77 electrons in a three-dimensional parabolic dot

N = 77 electrons have H = Σ½(pᵢ² + rᵢ²) + ΣV(rᵢⱼ) on ℝ³, in oscillator units, with V = 0.5/r for each of 2926 pair distances r. This is Hooke's atom with ω = 4 in atomic units. E is the ground-state energy.

Bounds are rounded outwards (lower ones down, upper ones up), and the constants in the tangent bound in the safe direction. Gaps come from the printed numbers.

Filling shells gives 2 × 1.5 + 6 × 2.5 + 12 × 3.5 + 20 × 4.5 + 30 × 5.5 + 7 × 6.5 = 360.5 for V = 0, of which 359 is internal. Keeping fractions x of the internal kinetic energy and y of the trap leaves 359√(xy).

Tangent: convexity in r² gives 1/r ≥ 3/(2 × 3.95) − r²/(2 × 3.95³). Over 2926 pairs that uses 77 × 0.5/3.95³ ≤ 0.6246971 of the trap, so E ≥ 1.5 + 359√0.3753029 + 2194.5/3.95, at least 777.00.

Pairs: give them 0.05 of the kinetic energy and 0.64 of the trap, as 0.1p²/77 + 0.64r²/154 + 0.5/r each. Its levels are certified to be at least 0.1954 if even and 0.1956 if odd, and the Young diagram [2³⁸,1] allows the most even pairs, (2926 − 1406)/2 = 760. So E ≥ 1.5 + 359√(0.95 × 0.36) + 760 × 0.1954 + 2166 × 0.1956 ≥ 783.61. Giving them everything, as Hall and Post do, yields 728.55.

Onsager: centre a countercharge 77 on the centre of mass, ρ = 0, filling a ball of radius 3.85. Its potential is at least 115.5(1 − ρ²/44.4675)/3.85, and its self-energy is 3557.4/3.85. Spreading each electron in a ball of radius 3.85/∛77 costs at most 0.9∛77/3.85. As field energy is positive, ΣV + 0.67465 × ½Σρᵢ² ≥ 0.5 × (1386.000 − 76.578) up to rounding, so E ≥ 1.5 + 359√0.32535 + 654.711, at least 860.98.

From above, average the C(42, 7) determinants of least quanta at internal frequency Ω. By relative quanta q, with 1/r in units of √(Ω/2π):
q | pairs | ⟨1/r⟩ | product
0 | 119.806 | 2 | 239.612
1 | 643.547 | 4/3 | 858.063
2 | 267.130 | 7/6 | 311.652
3 | 802.586 | 1 | 802.586
4 | 232.455 | 11/12 | 213.084
5 | 524.444 | 5/6 | 437.037
6 | 113.948 | 25/32 | 89.022
7 | 181.773 | 35/48 | 132.543
8 | 24.399 | 133/192 | 16.901
9 | 15.516 | 21/32 | 10.182
10 | 0.396 | 161/256 | 0.249
The sum is 3110.931, so the energy is 1.5 + 179.5(Ω + 1/Ω) + 620.541√Ω, and Ω = 0.55 gives E ≤ 886.80.

Relative to the shift 886.80 − 360.5, the gaps are 21% for the tangent, 20% for pairs and 4.9% for Onsager, so 860.98 ≤ E ≤ 886.80.

For other N:
N | free | tangent point | tangent bound | radius | Onsager | Ω | upper
38 | 141 | 3.3 | 257.04 | 3.2 | 277.02 | 0.63 | 287.73
76 | 354 | 3.95 | 760.90 | 3.8 | 842.84 | 0.55 | 868.19
78 | 367 | 3.95 | 793.16 | 3.85 | 879.31 | 0.55 | 905.54
154 | 903 | 4.75 | 2339.98 | 4.65 | 2652.96 | 0.46 | 2713.49